Relaxation rate of a kinetically constrained spin chain

In equilibrium the sites of an infinite chain independently hold 0 or 1, with probabilities 1/3 and 2/3. Site i is redrawn at rate 1 in the surroundings 0·00, 0·01, 0·11, 1·00, 1·01, 1·10, 1·11 (the dot is site i), and is frozen otherwise. Bound the generator's gap Δ.

All bounds are rounded outwards (lower ones down, upper ones up). The percentage width comes from the printed bounds, as does the percentage after “at least”, which is rounded down.

Minus the generator is H = Σhᵢ, where hᵢ = g(1 − average over site i), and the rate g depends on the context, which is written with a dot for that site. A site with 11 on its right is always mobile, so that string can spread to free any site, and only constants are invariant.

On 2 free sites (in parentheses) between fixed ones, the nonzero blocks of H are
0(00,01,10,11)00 (and 1 more with this spectrum): [[4,−2,−2,0], [−1,1,0,0], [−1,0,3,−2], [0,0,−1,1]]/3, characteristic polynomial x(x − 1)(3x² − 6x + 1), eigenvalues 0, (3 − √6)/3, 1, (3 + √6)/3
0(00,01,10,11)10 (and 1 more with this spectrum): [[2,0,−2,0], [0,2,0,−2], [−1,0,3,−2], [0,−1,−1,2]]/3, characteristic polynomial x(x − 1)(3x² − 6x + 2), eigenvalues 0, (3 − √3)/3, 1, (3 + √3)/3
0(00,01,10,11)11 (and 3 more with this spectrum): [[4,−2,−2,0], [−1,3,0,−2], [−1,0,3,−2], [0,−1,−1,2]]/3, eigenvalues 0, 1 (×2), 2

On 3 free sites, the slowest blocks of H are
0(000,001,010,011,100,101,110,111)10: [[4,0,−2,0,−2,0,0,0], [0,4,0,−2,0,−2,0,0], [−1,0,3,−2,0,0,0,0], [0,−1,−1,4,0,0,0,−2], [−1,0,0,0,3,0,−2,0], [0,−1,0,0,0,3,0,−2], [0,0,0,0,−1,0,3,−2], [0,0,0,−1,0,−1,−1,3]]/3, characteristic polynomial x(x − 1)(3x² − 6x + 2)(27x⁴ − 162x³ + 342x² − 294x + 83), eigenvalues 0, (3 − √3)/3, 0.556, 1, 1.30, …
1(000,001,010,011,100,101,110,111)10: [[4,0,−2,0,−2,0,0,0], [0,4,0,−2,0,−2,0,0], [−1,0,5,−2,0,0,−2,0], [0,−1,−1,4,0,0,0,−2], [−1,0,0,0,3,0,−2,0], [0,−1,0,0,0,3,0,−2], [0,0,−1,0,−1,0,4,−2], [0,0,0,−1,0,−1,−1,3]]/3, characteristic polynomial x(x − 1)²(x − 2)(3x² − 6x + 2)(3x² − 12x + 11), eigenvalues 0, (3 − √3)/3, 1 (×2), (6 − √3)/3, (3 + √3)/3, …

A short certificate, checked exactly, is M = 0.42{h₁,h₂} + 0.58{h₂,h₃} + {h₁,h₃} + ΣᵢΣ_P aᵢ(P) Pᵢ ≥ 0, where h = ΣP, with one projector P for each context:
context | a₁, a₂, a₃ | 1 − Σa
0·00 | 0.28, 0.3, −0.06 | 0.48
0·01 | 0.3, 0.29, −0.07 | 0.48
0·11 | 0.7, 0.1, −0.28 | 0.48
1·00 | 0.08, 0.25, 0.19 | 0.48
1·01 | 0.05, 0.27, 0.2 | 0.48
1·10 | −0.37, 0.28, 0.61 | 0.48
1·11 | 0.19, 0.12, 0.21 | 0.48
The anticommutators have total weight 1 at each distance up to 2, as in H², and farther terms commute and have products ≥ 0. So the translates of M add up to at most H² − 0.48H, and Δ ≥ 0.48.

Upper bounds. A test function Σₓe^(ikx)uₓ gives Δ ≤ f/S, its Dirichlet form over its variance, per site. Below, [w] is 1 where the string w occurs and 0 elsewhere. For u = [0] at k = 0, f sums probability × rate × |change|² over one direction of each move that contributes: (1→0)0 2/9 × 1/3 × 1; 0(1→0)11 8/81 × 1/3 × 1; 1(1→0)1 8/27 × 1/3 × 1. S is the Fourier sum of the covariances at all distances, and both come from unrounded values. The best few distinct bounds from each length of string, with k the best multiple of π/2 or π/3 for each u:
u | mean | covariance at distance 0, 1, … | k | S | f | Δ ≤
[0] | 1/3 | 2/9 | 0 | 2/9 | 50/243 | 25/27
[01] | 2/9 | 14/81, −4/81 | π | 22/81 | 62/243 | 31/33
[11] | 4/9 | 20/81, 8/81 | 0 | 4/9 | 116/243 | 29/27
[101] | 4/27 | 92/729, −16/729, 8/729 | π | 140/729 | 152/729 | 38/35
[111] | 8/27 | 152/729, 80/729, 32/729 | 0 | 376/729 | 472/729 | 59/47
[1101] | 8/81 | 584/6561, −64/6561, −64/6561, 32/6561 | 2π/3 | 776/6561 | 352/2187 | 132/97
[11011] | 16/243 | 0.0615, −256/59049, −256/59049, 320/59049, … | 2π/3 | 1552/19683 | 7168/59049 | 448/291
[111111] | 64/729 | 0.0801, 0.0508, 0.0313, 0.0183, … | 0 | 0.308 | 0.558 | 1.82
Optimizing u on 2, 3, 7, 9 sites (2, 4, 64, 256 parameters, 0.6 s) gives Δ ≤ 0.894, 0.869, 0.816875, 0.816875 at k = π.

Lower bounds. Let εₘ be the least nonzero level of m consecutive terms with the worst fixed boundary. Terms more than 2 apart commute, so their products are ≥ 0, and ‖h‖ ≤ 1. Squaring the block and adding its translates, as Knabe did, then gives Δ ≥ (mεₘ − 2²)/(m − 2), which no length below makes positive. More flexibly, a semidefinite program makes Σᵢⱼhᵢhⱼ/(m − |i − j|) − γΣhᵢ/m + Y⊗1 − 1⊗Y ≥ 0 on the block, where Y acts on the excited states of m − 1 terms, within each class of strings that they connect. Over all translates Y cancels and only distant products are missing, so H² ≥ γH and Δ ≥ γ.
m | largest matrix | εₘ ≥ | that boundary | unknowns in Y | γ | seconds
3 | 8 | 0.4226 | 0…10 | 48 | 0.652 | 0.03
4 | 16 | 0.4226 | 0…10 | 224 | 0.8155 | 0.05
5 | 32 | 0.4226 | 0…10 | 960 | 0.816814 | 0.5
6 | 64 | 0.4226 | 0…10 | – | not run | 0.02
7 | 128 | 0.4226 | 0…10 | – | not run | 0.05
8 | 256 | 0.4226 | 0…10 | – | not run | 0.2

What mattered at m = 5. Each version of that inequality is limited by a worst block state (uncertified), whose products at distance 0, 1, … add up to about the best γ, in units of its energy. With Y = 0 it has ≈0, ≈0, ≈0, 50, 50% of its energy on successive terms (averaged over degenerate states), whereas Y forces equal shares.
version | % of its energy in the leading contexts | products by distance | γ
Y = 0 | 1·10: 50, 1·01: 22, 0·01: 11, 1·11: 11, the rest: 6 | 1.000, −0.722, ≈0, ≈0, ≈0 | 0.278
no products beyond distance 2 | 1·11: 32, 0·11: 24, 1·10: 17, 0·00: 12, the rest: 15 | 1.000, −0.193, −0.117 | 0.690
full | 1·11: 31, 0·11: 28, 1·10: 20, 0·00: 9, the rest: 12 | 1.000, −0.152, −0.102, 0.070, 0.001 | 0.816814

So 0.816814 ≤ Δ ≤ 0.816875, a width of 0.0075% of the upper bound. The level ε₈ ≤ 0.4227, with ≈0, ≈0, ≈0, ≈0, ≈0, ≈0, 50, 50% of its energy on successive terms (averaged over its degenerate states), lies at least 48% below Δ: the ends put it inside the bulk gap.